The saturation field of the spin-(2, 3/2) XX chain with biquadratic exchange

Each cell n ∈ ℤ has spins aₙ and bₙ of lengths 2 and 3/2 (ħ = 1), and

H = H₀ − h Sᶻ_total, with H₀ = Σₙ [aˣₙbˣₙ + aʸₙbʸₙ + bˣₙaˣₙ₊₁ + bʸₙaʸₙ₊₁ − 0.1 [(aₙ·bₙ)² + (bₙ·aₙ₊₁)²]].

Bracket h_sat, the least h at which the polarized state is a ground state.

Bounds and percentage ranges are rounded outwards (lower ends down, upper ends up), but values after ≈ are rounded to the nearest. Excesses come from the printed numbers.

The polarized state has ⟨H₀⟩ = −1.8 per cell. A magnon (one spin lowered by a step) of momentum k costs an eigenvalue of h + T, where the Hermitian matrix T has

T_aa = 0.75, T_bb = 1, T_ab = 0.75√3 (1 + e^(−ik)).

With u = cos k, det(h + T) = h² + 1.75h − 3.375u − 2.625. This is h² + 1.75h − 6 at k = 0 and (h + 1)(h + 0.75) at k = π. Over all k, the largest root in h occurs at k = 0. Below it a magnon lowers the energy, so h_sat ≥ h₁ = (−7 + √433)/8 ≈ 1.72608.

N magnons that change H₀ by E prove h_sat ≥ −E/N. A site named twice is lowered twice. On Bloch sums of the magnon pairs a₁a₁, a₁b₁, b₁b₁ and b₁a₂ with momentum 0, H₀ changes by [[0.9, 1.425√2, −0.6√2, 1.425√2], [1.425√2, 0.9, 2.1, 0], [−0.6√2, 2.1, 0.8, 2.1], [1.425√2, 0, 2.1, 0.9]], with lowest level at most −3.6906, so h_sat ≥ 1.8453, above h₁. Each row below limits the span from the first magnon to the last, in sites ordered a₁, b₁, a₂, …, which cramps the larger N.

N | greatest span | states | momentum | mean span | h_sat ≥ | above h₁?
2 | 48 | 98 | 0 | 0.9 | 2.1965 | yes
3 | 24 | 650 | 0 | 1.7 | 2.3838 | yes
4 | 12 | 909 | 0 | 2.9 | 2.4223 | yes
5 | 8 | 972 | 0 | 3.9 | 2.4565 | yes
6 | 6 | 841 | 0 | 4.2 | 2.4435 | yes

The five magnons favour a₁b₁a₂b₂a₃ (2.1%), a₁b₁a₂b₂b₂ (1.9%) and b₁b₁a₂b₂a₃ (1.9%), with the rest spread over other configurations. A matrix-product state of bond dimension 16 has ⟨H₀⟩ ≤ −6.89575 and ⟨Sᶻ⟩ ≥ 1.55861 per cell, which gives h_sat ≥ (−1.8 + 6.89575)/(3.5 − 1.55861) ≥ 2.6247.

From above, H is the sum of the translates of

K = aˣ₂bˣ₂ + aʸ₂bʸ₂ + bˣ₁aˣ₂ + bʸ₁aʸ₂ − (1/10) [(a₂·b₂)² + (b₁·a₂)²] − h[aᶻ₂ + (1/2) (bᶻ₁ + bᶻ₂)],

whose polarized state lies below all its states with 1, 2, 3 and 4 magnons beyond h ≈ 1.726, 2.566, 2.8242 and 2.749 respectively (no larger number needs more than the highest of these), so h_sat ≤ 2.825. Longer runs of sites, and added terms that cancel between translates, give these upper bounds:

best cluster tried of each length | equal shares | best terms added | excess over 2.6247 | time
b₁a₂b₂ | 2.825 | 2.825 | 7.6% | 0.07 s
a₁…b₂ | 3.376 | 2.714 | 3.4% | 0.3 s
a₁…a₃ | 2.806 | 2.674 | 1.9% | 12 s

So 2.6247 ≤ h_sat ≤ 2.674, which exceeds h₁ by 52.0 to 55.0%. The lower bound comes from the matrix-product state, and the upper from the row a₁…a₃, by separate certificates that are not printed.